Density-matrix conditions for a ring of 6 sites in the extended Hubbard model

The six sites have one orbital each, and the six bonds are 1–2–3–4–5–6 and 1–6. The Hamiltonian is H = −t Σ hᵢⱼ + U Σ nᵢ↑nᵢ↓ + V Σ (nᵢ − 1)(nⱼ − 1), where hᵢⱼ = Σσ (c†ᵢσ cⱼσ + h.c.) hops along a bond. Here t = 1, U = 8 and V = 3 on the bonds, so energies are in units of t.

We bound E₀, the lowest energy of this finite lattice model with six electrons and any spin, by minimizing ⟨H⟩ under conditions that every two-electron density matrix obeys. The dual solutions are verified in interval arithmetic.

Bounds are rounded outwards (lower ones down, upper ones up, after a tiny safety margin that can shift even round values). Gaps, gains and their percentages come from the printed numbers, and those marked ≤ are rounded up.

The one-electron levels are ±2 and ±1 (twice), so six free electrons close a shell below a gap of 2.000. The best determinant found, which breaks spin symmetry with |n↑ − n↓| up to 0.86, gives E₀ ≤ −2.269 and a Lanczos vector of spin 0 over 400 determinants gives E₀ ≤ −3.035, a correlation energy of 0.766.

Averaged over spin rotations and the 12 permutations of the sites that preserve H, the one- and two-electron density matrices have 50 distinct entries, which fix ⟨H⟩ and are tied by ⟨Σnᵢ⟩ = 6 and ⟨c†c(Σnᵢ − 6)⟩ = 0. Condition D asks for ⟨A†A⟩ ≥ 0 for every combination A of products cc, which gives blocks of 21 singlet and 15 triplet pairs. Alone, it lets all 15 electron pairs take the ground state of two electrons with the one-body terms divided by 5, after the products of charges are expanded. That energy is at least −2.9887 for a singlet and −2.9074 for a triplet, so E₀ ≥ 18 + 15×(−2.9887) = −26.8305. This puts 3.34 electrons in one orbital.

Q does the same for c†c†, and G for c†c less a constant, with 36 charge and 36 spin operators. T1 and T2 ask for ⟨A†A + AA†⟩ ≥ 0 with A made of ccc or of c†cc, in which three-electron terms cancel; T2 has 216 spin-½ and 90 spin-3/2 operators. Symmetry splits the blocks further.

conditions | largest block | seconds | E₀ ≥ | gap/correlation energy
DQ | 8 | 0.06 | −18.001 | 1954%
DG | 10 | 0.1 | −3.386 | 46%
DQG | 10 | 0.1 | −3.375 | 44%
DQG + T1 | 18 | 0.2 | −3.156 | 16%
DQG + T2 terms within a bond | 11 | 0.1 | −3.351 | 41%
DQG + T2 terms on any two sites | 26 | 0.2 | −3.268 | 30%
DQG + T1 + T2 | 56 | 0.6 | −3.101 | 8.6%

The optima found violate the missing conditions by these lowest eigenvalues, for A with a unit vector of coefficients over distinct products of spin orbitals.

optimum | Q (singlet, triplet) | G (charge, spin) | T1 (spin ½, 3/2) | T2 (spin ½, 3/2)
D | −1.3, −1.3 | −4.1, −6.7 | −2.0, −2.0 | −6.7, −6.7
DQ | imposed | −1.2, −0.57 | −0.50, −0.27 | −1.2, −0.73
DG | −0.022, ≥ 0 | imposed | −0.070, −0.035 | −0.093, −0.066
DQG | imposed | imposed | −0.063, −0.033 | −0.085, −0.069
DQG + T1 | imposed | imposed | imposed | −0.016, −0.0075

A most violated T2 operator at the DQG optimum has 9%, 42% and 49% of its weight on one, two and three sites. Of the 0.274 that T1 and T2 gain together, T1 alone brings 80% and T2 within bonds 9%. Taking one block out of DQG lowers its unrounded bound by 14.626 for G's charge block, 0.289 for G's spin block, 0.011 for D's singlets and 0.011 for Q's singlets, and by under 0.001 for D's triplets or Q's triplets. Some of the uncertified optimal moments compare with the symmetry-averaged trial state's as follows.

moment | DQ | DQG | all five | trial state
⟨n₁↑n₁↓⟩ | 0.000 | 0.081 | 0.085 | 0.084
⟨h₁₂⟩ | 0.000 | 0.935 | 0.919 | 0.912
⟨S₁·S₂⟩ | 0.000 | −0.380 | −0.363 | −0.367
natural occupation 2 | 1.000 | 1.615 | 1.587 | 1.586
natural occupation 3 | 1.000 | 1.615 | 1.587 | 1.586
natural occupation 4 | 1.000 | 0.385 | 0.413 | 0.414
natural occupation 5 | 1.000 | 0.385 | 0.413 | 0.414

As the electron number N varies, the first three rungs give these lower bounds.

N | best determinant | trial spin | E₀ ≤ | DQ | DG | DQG | last gap/correlation energy
2 | 3.26795 | 0 | 2.78480 | 2.78479 | 2.78479 | 2.78479 | ≤0.01%
3 | −1.765 | 3/2 | −2.101 | −3.647 | −2.371 | −2.371 | 80%
4 | −3.581 | 1 | −4.268 | −9.106 | −5.154 | −5.141 | 127%
5 | −3.245 | 1/2 | −4.337 | −13.914 | −5.547 | −5.528 | 109%
6 | −2.269 | 0 | −3.035 | −18.001 | −3.386 | −3.375 | 44%
7 | 4.755 | 1/2 | 3.663 | −5.914 | 1.949 | 2.472 | 109%
8 | 12.419 | 1 | 11.732 | 6.894 | 9.861 | 10.859 | 127%